Width of the second band of the optical superlattice −0.5 cos 2x + 0.8 cos 4x − 1.5 cos 8x

An atom on the infinite line has H = −d²/dx² + V with V = −0.5 cos 2x + 0.8 cos 4x − 1.5 cos 8x, of period π, in recoil units. Bound the width of band 2, counting the lowest as 1.

Bounds are rounded outwards (lower ones down, upper ones up). Percentages, and bounds on the width for this V, come from the printed numbers.

V is even, so by Floquet theory gap n lies between the levels aₙ and bₙ that grow out of cos nx and sin nx. Band 2 runs from max(a₁, b₁) to min(a₂, b₂), and bounding all four as below shows that these are b₁ and b₂. Subdividing the period proves V ≥ v = −2.31, against −2.8 from the amplitudes alone.

b₁ is the lowest level among sin x, sin 3x, sin 5x, …, where
V sin x = 0.25 sin x − 0.65 sin 3x + 0.4 sin 5x + 0.75 sin 7x − 0.75 sin 9x
V sin 3x = −0.65 sin x + 0.5 sin 5x + 0.4 sin 7x − 0.75 sin 11x
V sin 5x = 0.4 sin x + 0.5 sin 3x − 0.25 sin 7x + 0.4 sin 9x − 0.75 sin 13x
Twice the mean of f(H − E)g, for f and g up to sin 5x, is the matrix

  [1.25 − E, −0.65, 0.4]
  [−0.65, 9 − E, 0.5]
  [0.4, 0.5, 25 − E]

At E = 1.188 its pivots in Gaussian elimination (exact in sign) are 0.0620, 0.997 and −0.854. As one is negative, min–max gives b₁ < 1.188. On the omitted waves H − E ≥ q² + v − E, where q ≥ 7 is the wave number. So the Schur complement is at least the matrix minus Σ uuᵀ/(q² + v − E), with u each wave's column of couplings. For the lower bound take E = 1.166:

omitted | u | denominator
sin 7x | (0.75, 0.4, −0.25) | 49 − 2.31 − 1.166 = 45.524
sin 9x | (−0.75, 0, 0.4) | 81 − 2.31 − 1.166 = 77.524
sin 11x | (0, −0.75, 0) | 121 − 2.31 − 1.166 = 117.524
sin 13x | (0, 0, −0.75) | 169 − 2.31 − 1.166 = 165.524

The entries that change are
(1, 1): 0.084 − 0.5625/45.524 − 0.5625/77.524 ≈ 0.06439
(1, 2): −0.65 − 0.3/45.524 ≈ −0.65659
(1, 3): 0.4 + 0.1875/45.524 + 0.3/77.524 ≈ 0.40799
(2, 2): 7.834 − 0.16/45.524 − 0.5625/117.524 ≈ 7.82570
(2, 3): 0.5 + 0.1/45.524 ≈ 0.50220
(3, 3): 23.834 − 0.0625/45.524 − 0.16/77.524 − 0.5625/165.524 ≈ 23.82716

The pivots become 0.0644, 1.13 and 2.01. As none is negative, b₁ ≥ 1.166.

b₂ is the lowest level among sin 2x, sin 4x, sin 6x, …, where
V sin 2x = −0.4 sin 2x − 0.25 sin 4x + 1.15 sin 6x − 0.75 sin 10x
V sin 4x = −0.25 sin 2x + 0.75 sin 4x − 0.25 sin 6x + 0.4 sin 8x − 0.75 sin 12x
V sin 6x = 1.15 sin 2x − 0.25 sin 4x − 0.25 sin 8x + 0.4 sin 10x − 0.75 sin 14x
Up to sin 6x the matrix is

  [3.6 − E, −0.25, 1.15]
  [−0.25, 16.75 − E, −0.25]
  [1.15, −0.25, 36 − E]

At E = 3.555 its pivots are 0.0450, 11.8 and −0.136. As one is negative, b₂ < 3.555. For the lower bound take E = 3.548:

omitted | u | denominator
sin 8x | (0, 0.4, −0.25) | 64 − 2.31 − 3.548 = 58.142
sin 10x | (−0.75, 0, 0.4) | 100 − 2.31 − 3.548 = 94.142
sin 12x | (0, −0.75, 0) | 144 − 2.31 − 3.548 = 138.142
sin 14x | (0, 0, −0.75) | 196 − 2.31 − 3.548 = 190.142

The entries that change are
(1, 1): 0.052 − 0.5625/94.142 ≈ 0.046025
(1, 3): 1.15 + 0.3/94.142 ≈ 1.153187
(2, 2): 13.202 − 0.16/58.142 − 0.5625/138.142 ≈ 13.195176
(2, 3): −0.25 + 0.1/58.142 ≈ −0.248280
(3, 3): 32.452 − 0.0625/58.142 − 0.16/94.142 − 0.5625/190.142 ≈ 32.446267

The pivots become 0.0460, 11.8 and 0.495. As none is negative, b₂ ≥ 3.548.

So 2.36 ≤ b₂ − b₁ ≤ 2.389. With other numbers of waves in each sector:

waves | b₁ | b₂ | uncertainty/width | time
1 | [1.14, 1.26] | [3.543, 3.601] | 7.5% | 15 ms
2 | [1.166, 1.196] | [3.545, 3.596] | 3.4% | 32 ms
3 | [1.166, 1.188] | [3.5486, 3.5549] | 1.2% | 2 ms
4 | [1.1675, 1.1749] | [3.5486, 3.5549] | 0.58% | 2 ms
5 | [1.167710, 1.167759] | [3.5487772, 3.5487839] | 0.0023% | 2 ms
6 | [1.1677114, 1.1677143] | [3.5487773, 3.5487821] | 0.00032% | 11 ms

The width therefore lies in [2.3810630, 2.3810707], about 79% of the free value 4 − 1. Against b₂ ≈ 3.5487774 (from a more precise calculation), the upper bound from three waves, 3.5548316, is 0.0060542 too high and the lower one, 3.5486292, is 0.0001482 too low. Using the smallest denominator throughout would leave it 0.0039925 too low. Aronszajn's projection of V − v on the same waves leaves it 0.0000982 too low.

A band's Wannier function is centred on x = 0 if its two edges have the same parity, and on π/2 otherwise (Kohn, Zak). Certified with up to 24 waves, and rounded outwards:

band | bottom | top | centre
1 | a₀ ≥ −0.066 | a₁ ≤ 0.722 | 0
2 | b₁ ≥ 1.167 | b₂ ≤ 3.549 | 0
3 | a₂ ≥ 4.410 | a₃ ≤ 8.934 | 0
4 | b₃ ≥ 9.032 | a₄ ≤ 15.268 | π/2

Changing one amplitude:

amplitude of cos 8x | width of band 2
1.5 | [2.41, 2.42]
0 | [2.40, 2.41]
−0.75 | [2.39, 2.40]
−1.5 | [2.38, 2.39]
−3 | [2.35, 2.36]
−4.5 | [2.31, 2.32]